The ground-state spin of Mn₈Fe₄ as a square prism with all its sides capped

Sites 1…8 are Mn³⁺ (s = 2); sites 9, 10, 11, 12 are Fe³⁺ (s = 5/2). H = Σ J Sᵢ·Sⱼ over 28 bonds (model values, cm⁻¹):
J = 10 on 1–9, 1–12, 2–9, 2–10, 3–10, 3–11, 4–11, 4–12, 5–9, 5–12, 6–9, 6–10, 7–10, 7–11, 8–11, 8–12
J = 6 on 1–5, 2–6, 3–7, 4–8
J = −4 on 1–2, 1–4, 2–3, 3–4, 5–6, 5–8, 6–7, 7–8
Without diagonalizing, which total spin from 0 to 26 has the least energy E(S)? M is the total Sᶻ.

Bounds, including those in the coupled state's steps, are rounded outwards (lower ones down, upper ones up). Differences and the percentage come from the printed bounds.

Lieb–Mattis fails on the loop 1–5–9–1, with its 3 antiferromagnetic bonds. A best collinear state turns 9, 10, 11, 12 down and frustrates 1–5, 2–6, 3–7, 4–8, for an energy −1024 + 2×96 = −832 and |M| = 6.

S(A) sums the spins on the sites A, and a ⊗ b → c gives the sizes of two spins and of their sum. In a coupled state Sᵢ acts as gᵢS(A) (projection theorem), with g = 1 at first. Joining A to B adds the energy K times the product S(A)·S(B), where K = Σ J gᵢgⱼ over the bonds between them:
  Align S(1,4,5,8) to 8: g = 1/4, inner bonds −2×4×4 + 2×6×4 = 16.
  Align S(2,6) to 4: g = 1/2, inner bonds 6×4 = 24.
  Align S(3,7) to 4: g = 1/2, inner bonds 6×4 = 24.
  Align S(9,10) to 5: g = 1/2.
  S(1,4,5,8) with S₁₂, 8 ⊗ 5/2 → 11/2: product (35.75 − 72 − 8.75)/2 = −22.5, K = 4×10×(1/4) = 10, energy −225; g scales by (72 − 22.5)/35.75 = 18/13 and −5/13.
  S(1,4,5,8,12) with S(3,7), 11/2 ⊗ 4 → 19/2: product (99.75 − 35.75 − 20)/2 = 22, K = −2×4×(9/26)×(1/2) = −18/13, energy −396/13; g scales by (35.75 + 22)/99.75 = 11/19 and 8/19.
  S(1,3,4,5,7,8,12) with S₁₁, 19/2 ⊗ 5/2 → 7: product (56 − 99.75 − 8.75)/2 = −26.25, K = 2×10×(4/19) + 2×10×(99/494) = 2030/247, energy < −215.7388; g scales by (99.75 − 26.25)/56 = 21/16 and −5/16.
  S(1,3,4,5,7,8,11,12) with S(2,6), 7 ⊗ 4 → 11: product (132 − 56 − 20)/2 = 28, K = −2×4×(2079/7904)×(1/2) − 2×4×(21/76)×(1/2) < −2.157388, energy < −60.4068; g scales by (56 + 28)/132 = 7/11 and 4/11.
  S(1…8,11,12) with S(9,10), 11 ⊗ 5 → 6: product (42 − 132 − 30)/2 = −60, K = 2×10×(1323/7904)×(1/2) + 4×10×(2/11)×(1/2) + 2×10×(147/836)×(1/2) > 7.068572, energy < −424.1143.
So min E ≤ 16 + 2×24 − 225 − 396/13 − 215.7388 − 60.4068 − 424.1143 < −891.72, with S = 6. A matrix-product state certifies E(6) ≤ −913.8. Any sector with a lower bound above that is out.

Split H − 50M into solvable pieces and their symmetry images, whose minima add up to a lower bound. M′ is a piece's own M:
  −4 S₁·S₂ is least at 2 ⊗ 2 → 4: 4×(−4) = −16; likewise S₁·S₄, S₂·S₃, S₃·S₄, S₅·S₆, S₅·S₈, S₆·S₇ and S₇·S₈
  7 S₉·S(1,2) − 17.5M′ is least at 5/2 ⊗ 4 → 3/2: 7×(−12.5) − 17.5×(3/2) = −113.75 [8 images]
  1.5 S(1,5,9)² − 7.5M′ is least at spin 3/2: 1.5×3.75 − 7.5×(3/2) = −5.625 [8 images]
Bonds in several pieces get their full J: 2×3 = 6 on 1–5; 7 + 3 = 10 on 1–9 (and bonds equivalent by symmetry). The pieces' fields total 2×17.5 + 2×7.5 = 50 on every site. Subtract the squares' s(s+1) terms, 249. The sum is −8×16 − 8×113.75 − 8×5.625 − 249 = −1332, so at M = S, E(S) ≥ −1332 + 50S. That reaches −913.8 at S ≈ 8.36, and excludes S ≥ 9.

A moment bound minimizes ⟨H⟩ requiring only ⟨O†O⟩ ≥ 0 for spin polynomials O of a given degree (at degree 3, scalars and vectors on connected sites), and that S² acts as S(S+1) in the moments used. Optimality adds two facts about a sector's lowest state: ⟨[H, Sᵢ·Sⱼ×Sₖ]⟩ = 0, and ⟨[O, [H, O]]⟩ ≥ 0 for O = Σ c Sᵢ·Sⱼ. Certified bounds on E(S) (costs are for S = 6), with a dash where one wasn't run:
S | multiplets | degree 1 (9 moments, <0.1 s) ≥ | degree 2 (189, 0.2 s) ≥ | + optimality (189, 0.4 s) ≥ | + degree 3 (1768, 7 s) ≥ | trial ≤
0 | 641,690 | −931.01 | −739.67 | – | – | –
1 | 1,862,805 | −988.07 | −772.60 | – | – | –
2 | 2,906,751 | −1027.95 | −804.05 | – | – | –
3 | 3,685,500 | −1065.46 | −834.02 | – | – | –
4 | 4,149,676 | −1101.21 | −862.48 | – | – | –
5 | 4,292,771 | −1135.33 | −889.42 | −889.17 | −887.07 | −886.93
6 | 4,147,521 | −1167.89 | −914.61 | −914.43 | −913.83 | −913.80
7 | 3,775,926 | −1198.91 | −879.64 | −879.00 | −877.45 | −877.25
8 | 3,255,666 | −1178.01 | −838.72 | – | – | –
The spins not listed are already excluded.

Degree 1 removes none; degree 2 removes S = 0 to 5, 7 and 8. E(6) is enclosed to 0.03 cm⁻¹ (0.0033% of 913.8). So the ground state has S = 6, as the collinear state suggests. The lowest level of another spin lies between −887.07 + 913.8 = 26.73 and −886.93 + 913.83 = 26.9 cm⁻¹ higher.

Uncertified mean ⟨Sᶻᵢ⟩ at M = S = 6 in the last relaxation (trial state in brackets): 1.79 (1.79) on {1…8}, −2.09 (−2.09) on {9,10,11,12}. Over all sites they add up to M, apart from rounding.